Is there a gap in a chain of 4 species with biased exchange?

Each site of an infinite chain has the states |0⟩, |1⟩, |2⟩, |3⟩, and H = Σhᵢ, where hᵢ acts on 2 consecutive sites as P₁ + P₂ + P₃ + P₄ + P₅ + P₆, with orthogonal projectors on
P₁: |01⟩ − 3|10⟩
P₂: 2|02⟩ − 3|20⟩
P₃: |03⟩ − 2|30⟩
P₄: |12⟩ − 3|21⟩
P₅: |13⟩ − 4|31⟩
P₆: 2|23⟩ − 3|32⟩
Bound Δ, the infimum of the positive spectrum over all finite defects and domain walls between zero-energy states.

All bounds are rounded outwards (lower ones down, upper ones up). The factor after “at least” comes from the printed bounds, and is rounded down.

The moves conserve the counts N(1), N(2) and N(3). Up to period 3, the repeating patterns on which no term acts are 0, 1, 2 and 3.

Upper bounds. H maps a finite defect in such patterns only to other shapes and positions of it, and any positive level among these is at least Δ (z is the Bloch phase per step, tried at ±1). A search of hundreds of defects for low levels gave these examples:
- …000 1 000… only hops, in steps of 1. On it 10H = 10 − 3z − 3z⁻¹. At z = 1 this is 2/5.
- …000 3 000… only hops, in steps of 1. On it 5H = 5 − 2z − 2z⁻¹. At z = 1 this is 1/5.
- …000 2 000… only hops, in steps of 1. On it 13H = 13 − 6z − 6z⁻¹. At z = 1 this is 1/13.

On 3 sites, h₁+h₂ splits the strings on which it acts into connected classes. Those with the lowest nonzero levels are:
002 020 200 (and 3 more with this spectrum): [[4,−6,0], [−6,13,−6], [0,−6,9]]/13, eigenvalues 0, 7/13, 19/13
003 030 300 (and 1 more with this spectrum): [[1,−2,0], [−2,5,−2], [0,−2,4]]/5, eigenvalues 0, 3/5, 7/5
012 021 102 120 201 210: [[26,−39,−39,0,0,0], [−39,157,0,0,−60,0], [−39,0,157,−60,0,0], [0,0,−60,103,0,−39], [0,−60,0,0,103,−39], [0,0,0,−39,−39,234]]/130, characteristic polynomial x(x − 2)(1300x² − 2600x + 967)², eigenvalues 0, 0.494 (×2), 1.51 (×2), 2
013 031 103 130 301 310: [[27,−40,−51,0,0,0], [−40,194,0,0,−68,0], [−51,0,187,−68,0,0], [0,0,−68,146,0,−40], [0,−68,0,0,153,−51], [0,0,0,−40,−51,313]]/170, characteristic polynomial x(x − 2)(425x² − 850x + 351)², eigenvalues 0, (85 − √1258)/85 (×2), (85 + √1258)/85 (×2), 2
023 032 203 230 302 320: [[40,−30,−30,0,0,0], [−30,58,0,0,−26,0], [−30,0,58,−26,0,0], [0,0,−26,72,0,−30], [0,−26,0,0,72,−30], [0,0,0,−30,−30,90]]/65, characteristic polynomial x(x − 2)(169x² − 338x + 140)², eigenvalues 0, (13 − √29)/13 (×2), (13 + √29)/13 (×2), 2

Lower bounds. Let εₘ be the least nonzero level of m consecutive terms with open ends. Terms more than 1 apart commute, so their products are ≥ 0, and ‖h‖ ≤ 1. Squaring the block and adding its translates, as Knabe did, then gives Δ ≥ (mεₘ − 1)/(m − 1), which no length below makes positive. Gosset and Mozgunov's weights j(m + 1 − j) on the terms give (35/32)(ε₅ − 1/7) at m = 5. A semidefinite program also finds a γ for which H² − γH splits into positive m-term pieces and positive distant products, so Δ ≥ γ.
m | largest matrix | εₘ ≥ | in the class of | Gosset–Mozgunov | unknowns in the program | γ | seconds
2 | 6 | 0.4938 | 012 | none | 6 | 0.0769230 | 0.06
3 | 24 | 0.3120 | 0012 | 1/60 | – | not run | 0.04
4 | 60 | 0.2285 | 00012 | 0.0339 | – | not run | 0.07
5 | 180 | 0.1833 | 000012 | 0.0442 | – | not run | 0.3

A short certificate, checked exactly, is M = {h₁,h₂} + ΣᵢΣ_P aᵢ(P) Pᵢ ≥ 0, where h = ΣP:
projector | a₁, a₂ | 1 − Σa
P₁ | 2/3, 10/39 | 1/13
P₂, P₆ | 6/13, 6/13 | 1/13
P₃, P₅ | 1/2, 11/26 | 1/13
P₄ | 1/3, 23/39 | 1/13
The anticommutators have total weight 1 at distance 1, as in H², and farther terms commute and have products ≥ 0. So the translates of M add up to at most H² − (1/13)H, and Δ ≥ 1/13. On each class of connected states on which a term acts, M is
001 010 100 (and 1 more with this spectrum): [[100,−417,351], [−417,1862,−1833], [351,−1833,2340]]/3900, eigenvalues 0, 0.0714, 1.03
002 020 200 (and 3 more with this spectrum): [[24,−60,36], [−60,150,−90], [36,−90,54]]/169, eigenvalues 0 (×2), 228/169
003 030 300 (and 1 more with this spectrum): [[55,−162,104], [−162,493,−338], [104,−338,260]]/650, characteristic polynomial x(32500x² − 40400x + 1407), eigenvalues 0, 0.0359, 1.21
012 021 102 120 201 210: eigenvalues 0, 0.000546, 0.0130, 1.53, 1.58, …
013 031 103 130 301 310: eigenvalues 0, 0.0240, 0.0597, 1.24, 1.36, …
023 032 203 230 302 320: [[800,−756,−756,312,312,0], [−756,1177,360,0,−1014,312], [−756,360,1151,−962,0,312], [312,0,−962,1644,360,−1524], [312,−1014,0,360,1748,−1524], [0,312,312,−1524,−1524,2700]]/1690, eigenvalues 0, 0.0229, 0.0321, 1.23, 1.25, …
112 121 211 (and 1 more with this spectrum): [[230,−807,351], [−807,2902,−1443], [351,−1443,1170]]/3900, eigenvalues 0, 0.0963, 1.01
113 131 311 (and 1 more with this spectrum): [[187,−852,416], [−852,4045,−2548], [416,−2548,3536]]/7514, eigenvalues 0, 0.171, 0.863
123 132 213 231 312 321: eigenvalues 0, 0.104, 0.165, 0.835, 0.923, …

The certificate meets the last defect's level, so Δ = 1/13 exactly. The level ε₅ exceeds Δ by a factor of at least 2.3.